A conformal image of the disc, of degree 6

The region is the image of |z| < 1 under f = z + z²/2 + z³/3 + z⁴/4 + 3z⁵/20 + z⁶/12. Bound the lowest eigenvalue λ of the continuum −∇² with a hard wall.

Bounds are rounded outwards (lower ones down, upper ones up). Gaps and percentages come from the printed bounds.

Here f′ = 1 + z + z² + z³ + 3z⁴/4 + z⁵/2. As (1 − z)f′ = 1 − z⁴/4 − z⁵/4 − z⁶/2 has a positive real part, f is close-to-convex and so one-to-one (Kaplan). Pulled back to the disc, with z = r exp(iθ), the problem is −∇²ψ = λ|f′|²ψ. The area is π(1 + 1/2 + 1/3 + 1/4 + 9/80 + 1/24) ≤ 2.23750π, so with j = 2.4048255…, Faber–Krahn gives λ ≥ j²/2.23750 ≥ 2.584. The trial state 1 − r² gives λ ≤ 1/(1/6 + 1/24 + 1/60 + 1/120 + 3/1120 + 1/1344) ≤ 4.224. The torsion function solves −∇²w₁ = |f′|² term by term:

source | term of w₁ | ∫source×w₁/π
1 | (1 − r²)/4 | 0.206176
r² | (1 − r⁴)/16 | 0.073493
r⁴ | (1 − r⁶)/36 | 0.038330
r⁶ | (1 − r⁸)/64 | 0.023679
9r⁸/16 | 9(1 − r¹⁰)/1600 | 0.009072
r¹⁰/4 | (1 − r¹²)/576 | 0.002928
2r × cos θ | (r − r³)/4 × cos θ | 187/2240
2r³ × cos θ | (r − r⁵)/12 × cos θ | 0.043762
2r⁵ × cos θ | (r − r⁷)/24 × cos θ | 243/8960
3r⁷/2 × cos θ | 3(r − r⁹)/160 × cos θ | 0.013884
3r⁹/4 × cos θ | (r − r¹¹)/160 × cos θ | 0.005049
2r² × cos 2θ | (r² − r⁴)/6 × cos 2θ | 143/5040
2r⁴ × cos 2θ | (r² − r⁶)/16 × cos 2θ | 157/8960
3r⁶/2 × cos 2θ | (r² − r⁸)/40 × cos 2θ | 0.008946
r⁸ × cos 2θ | (r² − r¹⁰)/96 × cos 2θ | 0.004328
2r³ × cos 3θ | (r³ − r⁵)/8 × cos 3θ | 73/6720
3r⁵/2 × cos 3θ | 3(r³ − r⁷)/80 × cos 3θ | 0.005513
r⁷ × cos 3θ | (r³ − r⁹)/72 × cos 3θ | 0.002655
3r⁴/2 × cos 4θ | 3(r⁴ − r⁶)/40 × cos 4θ | 0.002768
r⁶ × cos 4θ | (r⁴ − r⁸)/48 × cos 4θ | 0.001327
r⁵ × cos 5θ | (r⁵ − r⁷)/24 × cos 5θ | 1/2016

The last column adds up to m₁ ≤ 0.60977. The disc with the same torsional rigidity πm₁ has a lower level (Kohler-Jobin), so λ ≥ j²/√(8m₁) ≥ 2.6184. Iterate −∇²wₙ₊₁ = |f′|²wₙ exactly, with mₙ = ∫|f′|²wₙ/π and m₀ = area/π. Then wₙ has the energy m₂ₙ₋₁/m₂ₙ, an upper bound, and the variance m₂ₙ₋₂/m₂ₙ − (m₂ₙ₋₁/m₂ₙ)². From below, Payne–Rayner's (∫ψ)² ≥ (4π/λ)∫ψ² gives λ²ⁿ⁺¹ ≥ 4/m₂ₙ, and Temple can use λ₂ ≥ 5.16, twice Faber–Krahn's bound (Krahn–Szegő).

n | m₂ₙ₋₁ | m₂ₙ | variance | Payne–Rayner | Temple | upper | Temple's gap/upper | time so far
1 | 0.6097681 | 0.2228994 | 2.555 | 2.6180 | 1.681 | 2.736 | 39% | 3 ms
2 | 0.08412056 | 0.03191232 | 0.036 | 2.6279 | 2.621 | 2.636 | 0.57% | 20 ms
3 | 0.01211788 | 0.004602282 | 0.00125 | 2.6294 | 2.63252 | 2.63302 | 0.019% | 70 ms

The best mixtures of the first two, three and four iterates put λ in [2.6265, 2.6334], [2.632886, 2.632904] and [2.632903, 2.632904]. Against the last upper bound, Faber–Krahn is 1.9% too low, and Kohler-Jobin 0.55%.